Contact forces on a line: energy bounds for AAAABB with masses 2 : 3

Particles on a continuous line, at zero total momentum, have H = Σpᵢ²/2mᵢ − Σgᵢⱼ δ(xᵢ − xⱼ), with ħ = 1, masses m_A = 2 and m_B = 3, and couplings g_AA = 1, g_AB = 2 and g_BB = 0. Like particles are bosons. Bound the bottom E of the spectrum of AAAABB, and test its stability.

Bounds given as decimals are rounded outwards (lower ones down, upper ones up), and decimal values of ε down. Percentages come from the printed numbers.

Pairs. If the kinetic energy is shared out as Σaᵢⱼpᵢⱼ², with pᵢⱼ conjugate to xᵢ − xⱼ, each attractive pair contributes at least −g²/4a. With μ the reduced mass, the naive a = 1/(10μ) drops the pairs' overall motion, and Hall and Post's a = (mᵢ + mⱼ)/(2μΣm) does not. Their optimized version also mixes spectators' momenta into each pᵢⱼ (particles are numbered alphabetically). Percentages are gaps to the best upper bound, relative to its size.
The attractive pairs AA and AB get a = (1/10, 1/12) and E ≥ 6 × (−5/2) + 8 × (−12) = −111 (150%), or a = (1/7, 25/168) and E ≥ 6 × (−7/4) + 8 × (−168/25) = −3213/50 (45%). With p₁₂ = (p₁ − p₂)/2 and p₁₅ = (p₁ − p₅)/2 − (23/206)(p₂ + p₃ + p₄) − (7/206)p₆, the shares can be a = (0.10645, 0.19184), rounded down, and E ≥ −55.80 (26%).

Orderings. Cut space into the orderings of the particles, and split each contact's g into shares y and y′ for the two orderings that meet there. In one ordering, give the particles numbers u that step up by y from left to right. Completing the squares |∂ᵢΨ + 2mᵢuᵢΨ|², with Σmu shifted to 0, absorbs those shares and leaves the energy ε = −2[Σmu² − (Σmu)²/Σm], so E ≥ min ε. One choice is y = g/2. Another is Barta's, 2mᵢuᵢ = −∂ᵢ ln ψ for ψ = exp(−Σκᵢⱼ|xᵢ − xⱼ|) with κ = μg, and then ε is ψ's local energy. Mirror images are counted together.
Here κ = 1 (AA), 12/5 (AB) and 0 (BB).
ordering | ε for y = g/2 | 2mu from ψ | its ε
AAAABB | −26 | −39/5, −29/5, −19/5, −9/5, 48/5, 48/5 | −1469/25
AAABAB | −398/7 | −39/5, −29/5, −19/5, 24/5, 3, 48/5 | −1217/25
AAABBA | −26 | −39/5, −29/5, −19/5, 24/5, 24/5, 39/5 | −1253/25
AABAAB | −1553/28 | −39/5, −29/5, 0, 1, 3, 48/5 | −1037/25
AABABA | −458/7 | −39/5, −29/5, 0, 1, 24/5, 39/5 | −1073/25
AABBAA | −26 | −39/5, −29/5, 0, 0, 29/5, 39/5 | −1181/25
ABAAAB | −353/7 | −39/5, −24/5, −1, 1, 3, 48/5 | −929/25
ABAABA | −239/4 | −39/5, −24/5, −1, 1, 24/5, 39/5 | −193/5
BAAAAB | −167/4 | −48/5, −3, −1, 1, 3, 48/5 | −893/25
Halving is limited by AABABA, where u = (0, 1/2, 3/2, 5/2, 7/2, 9/2) and E ≥ −2[97 − 30²/14] = −458/7 (47%). Barta's choice is limited by AAAABB, and gives E ≥ −1469/25 (32%).

Best shares. Maximizing min ε, with y + y′ ≥ g at each contact, is a convex problem, whose solution is rounded here. The last column compares its multipliers with the orderings' probabilities in the best one-term trial state, each rounded so that they add up to 1.
ordering | y | ε | probability
AAAABB | 0.5, 0.5, 0.5, 1.652, 0 | −44.57 | 0.097 / 0.080
AAABAB | 0.5, 0.5, 1.377, 0.348, 0.756 | −44.56 | 0.121 / 0.110
AAABBA | 0.5, 0.5, 1.54, 0, 1.244 | −44.55 | 0.151 / 0.143
AABAAB | 0.5, 1.144, 0.623, 0.5, 0.882 | −44.56 | 0.130 / 0.134
AABABA | 0.5, 1.263, 0.46, 0.6, 1.118 | −44.56 | 0.168 / 0.174
AABBAA | 0.5, 1.4, 0, 1.4, 0.5 | −44.56 | 0.085 / 0.087
ABAAAB | 0.935, 0.856, 0.5, 0.5, 0.976 | −44.56 | 0.122 / 0.134
ABAABA | 1.024, 0.737, 0.5, 0.737, 1.024 | −44.55 | 0.081 / 0.087
BAAAAB | 1.065, 0.5, 0.5, 0.5, 1.065 | −44.54 | 0.045 / 0.051
So E ≥ −44.57, and with six decimals in y, E ≥ −44.56 (0.34%, 0.09 s).

Upper bounds. The state exp(−Σ c × gap between neighbours) is continuous if each rate c depends only on the two groups that the gap separates, and an ordering then has weight Π1/c, as does its mirror image.
Barta's ψ has c = 39/5 (A|AAABB), 48/5 (B|AAAAB), 68/5 (AA|AABB), 63/5 (AB|AAAB), 96/5 (BB|AAAA), 87/5 (AAA|ABB) and 68/5 (AAB|AAB), and the weighted mean of its ε gives E ≤ −44.07. Rates (7.7, 10, 13, 13, 18, 17, 14) give −44.25, and a sum of six such terms gives −44.41 (10 s).

Result. The same method bounds the fragments, whose energies are the break-up thresholds. For the whole cluster, −44.56 ≤ E ≤ −44.41. The thresholds obey E(AAABB) ≥ −27.32, E(AAAAB) ≥ −22.65, E(AAAB) + E(AB) ≥ −15.63 and E(AABB) + E(AA) ≥ −14.88, and the rest are no lower than the last, so AAAABB is stable by at least 17.